The best shape of cluster for the spinless t–V model on the Shastry–Sutherland lattice at n = 1/2

Spinless fermions move on an infinite two-dimensional lattice with sites A, B, C and D in each cell. Each cell's bonds, with the far end's cell offset in brackets, are of two types:
  α (sides): A–B, A–C, B–D, C–D, B–A(1,0), D–C(1,0), C–A(0,1), D–B(0,1), with t = 1
  β (dimers): A–D, B–C(1,−1), with t = 1.4
Each site has five bonds.

  H = Σ_bonds [−t T_ij + V q_i q_j],

with T_ij = c†_i c_j + h.c. and q_i = n_i − ½. Here V = −1. There are n = 1/2 fermions per site, or 2 per cell, and e is the ground-state energy per site.

Which of these clusters of nine sites gives the highest lower bound on e? Sites are named by position, so B10 is site B of cell (1,0).
  (a) B00 C00 D00 B01 C10 A11 B11 C11 A12
  (b) A01 B01 C10 A11 B11 C11 D11 A12 C12
  (c) A01 B01 C01 D01 B02 B11 C11 D11 C20
  (d) A00 B00 A01 B01 D01 A10 C10 D10 A11
  (e) A00 D00 A01 B01 D01 A10 C10 A11 D11
  (f) A00 B00 C00 D00 A01 B01 C01 D01 A10
  (g) A00 B00 C00 D00 A01 B01 D01 A10 C10
  (h) A00 B00 C00 D00 A01 B01 D01 C10 A11
  (i) A01 B01 C01 D01 B02 C10 A11 C11 D11

Bounds are rounded outwards (lower ones down, upper ones up), and a tiny safety margin can shift even round values. Gaps come from the printed numbers.

Averaging a ground state over the lattice's symmetries keeps its energy and gives equivalent terms equal means. All sites are equivalent. So if a cluster operator h has the same total coefficient, for each type of term, as one cell of H − μ Σ q_i, then 4e = ⟨h⟩, which is at least the lowest level λ of h over all sectors of particle number. Each bound has its own best μ, and a cluster's means refer to a mixture of the lowest states of h with the right density. A cell has eight α bonds and two β bonds, so with the sites numbered as listed, equal weights are:
cluster | bonds | shape | weight of a bond (α, β) | of a site
(a) | α 13 23 34 35 46 56 67 68 89, β 45 | two triangles, five dangling sites | 8/9, 2 | 4/9
(b) | α 12 24 34 45 46 57 67 68 89, β 23 47 | three triangles, three dangling sites | 8/9, 1 | 4/9
(c) | α 12 13 24 34 45 47 68 78, β 14 57 69 | three triangles, three dangling sites | 1, 2/3 | 4/9
(d) | α 12 26 34 45 49 67 78 79, β 35 47 68 | three triangles, two dangling sites | 1, 2/3 | 4/9
(e) | α 24 27 34 45 48 67 78, β 12 35 47 89 | three triangles, three dangling sites | 8/7, 1/2 | 4/9
(f) | α 12 13 24 29 34 35 46 56 57 68 78, β 14 58 | four triangles, 4-ring, one dangling site | 8/11, 1 | 4/9
(g) | α 12 13 24 28 34 35 46 49 56 67 89, β 14 57 69 | four triangles, two 4-rings | 8/11, 2/3 | 4/9
(h) | α 12 13 24 34 35 46 48 56 67 69 89, β 14 57 68 | five triangles, 4-ring | 8/11, 2/3 | 4/9
(i) | α 12 13 24 27 34 45 48 67 78 89, β 14 26 58 79 | five triangles, 4-ring | 4/5, 1/2 | 4/9

Upper bounds come from trial states. Uncorrelated sites, filled at random, have energy 0. A Hartree–Fock state with about equal densities on all sites gives e ≤ −0.9549. Separate strips holding 9/10 of the bonds, in matrix-product states of bond dimension 50, give e ≤ −0.9120. A gap is the distance from a lower bound to −0.9549, relative to the energy 0.9549 gained over the uncorrelated sites.

Each bound is at its best μ. N lists the particle numbers in one optimal mixture, with uncertified probabilities.
cluster | equal weights | optimized weights | gap | N | seconds
(a) | −1.3780 | −1.1365 | 19% | 3 (0.61), 4 (0.08), 6 (0.10), 8 (0.15), 9 (0.06) | 0.2
(b) | −1.2855 | −1.1049 | 16% | 2 (0.012), 3 (0.310), 4 (0.030), 5 (0.465), 6 (0.182), others (0.001) | 0.9
(c) | −1.2735 | −1.1051 | 16% | 2 (0.122), 3 (0.103), 4 (0.024), 5 (0.670), 6 (0.064), 7 (0.016), others (0.001) | 0.5
(d) | −1.2985 | −1.1831 | 24% | 3 (0.01), 4 (0.49), 5 (0.49), 6 (0.01) | 0.8
(e) | −1.2406 | −1.0930 | 14% | 4 (0.762), 6 (0.214), 7 (0.024) | 0.3
(f) | −1.1845 | −1.1088 | 16% | 3 (0.04), 4 (0.46), 5 (0.49), 8 (0.01) | 0.8
(g) | −1.1733 | −1.0888 | 14% | 3 (0.046), 4 (0.478), 5 (0.407), 6 (0.069) | 0.8
(h) | −1.1294 | −1.0591 | 11% | 3 (0.246), 4 (0.306), 5 (0.304), 6 (0.068), 8 (0.076) | 0.5
(i) | −1.1401 | −1.0793 | 13% | 3 (0.08), 4 (0.52), 5 (0.34), 6 (0.01), 8 (0.05) | 0.6

Cluster (h) is best either way. Reweighting helps (a) most, by 0.2415.

The weights of (d), at μ = 0.57, round to
  h = −0.03 T_26 − 2.8(T_34 + T_45)/2 − 1.2 T_49 − 1.4 T_67 − 1.4 T_78 − 1.17 T_79 − 0.44 T_35 − 1.88 T_47 − 0.48 T_68 − 0.08 q_2 q_6 − 2.17(q_3 q_4 + q_4 q_5)/2 − 1.79 q_4 q_9 − 1.08 q_6 q_7 − 1.08 q_7 q_8 − 1.8 q_7 q_9 − 0.34 q_3 q_5 − 1.31 q_4 q_7 − 0.35 q_6 q_8 − 0.67(q_3 + q_5)/2 − 0.5 q_4 − 0.36 q_6 − 0.53 q_7 − 0.35 q_8 + 0.13 q_9.
With 0, 1, 2, … fermions the lowest levels are about −1.36, −3.61, −4.737, −4.737, −4.736, −4.736, −4.734, −4.712, −4.23, −3.64. The proved minimum gives e ≥ −4.7369/4 ≥ −1.1843. A separate certificate, not shown, has less rounded coefficients, and its own minimum over all particle numbers gives −1.1831.

The weights of (i), at μ = 0.82, round to
  h = −1.1 T_12 − 0.83 T_13 − 1.68 T_24 − 0.58 T_27 − 1.31 T_34 − 0.71 T_45 − 0.98 T_48 − 0.26 T_67 − 0.33 T_78 − 0.22 T_89 − 1.87 T_14 − 0.48 T_26 − 0.33 T_58 − 0.12 T_79 − 0.88 q_1 q_2 − 0.46 q_1 q_3 − 1.42 q_2 q_4 − 0.46 q_2 q_7 − 0.98 q_3 q_4 − 1.44 q_4 q_5 − 1.48 q_4 q_8 − 0.23 q_6 q_7 − 0.32 q_7 q_8 − 0.33 q_8 q_9 − 1.24 q_1 q_4 − 0.07 q_2 q_6 − 0.51 q_5 q_8 − 0.18 q_7 q_9 − 0.97 q_1 − 0.47 q_2 − 0.29 q_3 − 1.05 q_4 − 0.01 q_5 − 0.19 q_6 − 0.23 q_7 − 0.03 q_8 − 0.04 q_9.
The levels are about −0.86, −3.56, −4.13, −4.318, −4.316, −4.316, −4.321, −4.292, −4.326, −4.14. The proved minimum gives e ≥ −4.3259/4 ≥ −1.0815. A separate certificate with less rounded coefficients gives −1.0793.

For (h), at μ = 0.81, h is the sum over rows of the coefficient times the average of the operators.
operators | equal share | mean at equal shares (uncertified) | optimized coefficient, rounded
T_ij on α bonds, total −8:
  T_12 | 1/11 | 0.56 | −0.35
  T_13 | 1/11 | 0.48 | −0.38
  T_24 | 1/11 | 0.39 | −0.77
  T_34 | 1/11 | 0.31 | −0.83
  T_35 | 1/11 | 0.51 | −0.08
  T_46 | 1/11 | 0.30 | −1.6
  T_48 | 1/11 | 0.45 | −1.24
  T_56 | 1/11 | 0.34 | −0.58
  T_67 | 1/11 | 0.46 | −0.53
  T_69 | 1/11 | 0.37 | −0.96
  T_89 | 1/11 | 0.44 | −0.68
T_ij on β bonds, total −2.8:
  T_14 | 1/3 | 0.47 | −1.1
  T_57 | 1/3 | 0.70 | −0.14
  T_68 | 1/3 | 0.58 | −1.56
q_i q_j on α bonds, total −8:
  q_1 q_2 | 1/11 | −0.08 | −0.27
  q_1 q_3 | 1/11 | −0.06 | −0.36
  q_2 q_4 | 1/11 | −0.03 | −0.85
  q_3 q_4 | 1/11 | −0.02 | −0.93
  q_3 q_5 | 1/11 | −0.05 | 0.01
  q_4 q_6 | 1/11 | −0.01 | −1.52
  q_4 q_8 | 1/11 | −0.04 | −1.1
  q_5 q_6 | 1/11 | −0.03 | −1
  q_6 q_7 | 1/11 | −0.05 | −0.96
  q_6 q_9 | 1/11 | −0.03 | −0.64
  q_8 q_9 | 1/11 | −0.04 | −0.38
q_i q_j on β bonds, total −2:
  q_1 q_4 | 1/3 | −0.05 | −0.65
  q_5 q_7 | 1/3 | −0.12 | −0.27
  q_6 q_8 | 1/3 | −0.08 | −1.08
q_i, total −3.24:
  q_1 | 1/9 | −0.06 | −0.37
  q_2 | 1/9 | 0.07 | −0.11
  q_3 | 1/9 | 0.12 | −0.1
  q_4 | 1/9 | −0.05 | −0.74
  q_5 | 1/9 | −0.0002 | −0.02
  q_6 | 1/9 | −0.09 | −0.85
  q_7 | 1/9 | −0.01 | −0.03
  q_8 | 1/9 | −0.06 | −0.75
  q_9 | 1/9 | 0.07 | −0.27
The levels are about −0.88, −3.26, −4.18, −4.237, −4.237, −4.234, −4.235, −4.223, −4.242, −4.12. The proved minimum gives e ≥ −4.2417/4 ≥ −1.0605. A separate certificate with less rounded coefficients gives −1.0591. Equal weights let ⟨T_12⟩ exceed ⟨T_46⟩ by 0.26, and the optimum brings both to about 0.38.

The gap 0.1042 of (h) splits among the terms of H by the difference of their uncertified means:
term | coefficient per site | mean in the bound | in the best trial state | part of the gap
T_ij on α bonds | −2 | 0.3762 | 0.3247 | 0.103
T_ij on β bonds | −0.7 | 0.5129 | 0.5699 | −0.040
q_i q_j on α bonds | −2 | −0.0130 | −0.0264 | 0.027
q_i q_j on β bonds | −0.5 | −0.0528 | −0.0812 | 0.014

Two shapes can share H, each adding its own λ. Pairing (h) with (a), (b), (c), (d), (e), (f), (g) or (i) gains nothing at this precision.

Result: −1.0591 ≤ e ≤ −0.9549, a gap of 11%. The lower bound comes from the separate certificate for cluster (h).

With V tripled, the optimized bounds become (a) −1.8751, (b) −1.8751, (c) −1.8751, (d) −1.8751, (e) −1.8751, (f) −1.8751, (g) −1.8751, (h) −1.8751 and (i) −1.8751, so now (a), (b), (c), (d), (e), (f), (g), (h) and (i) tie for best.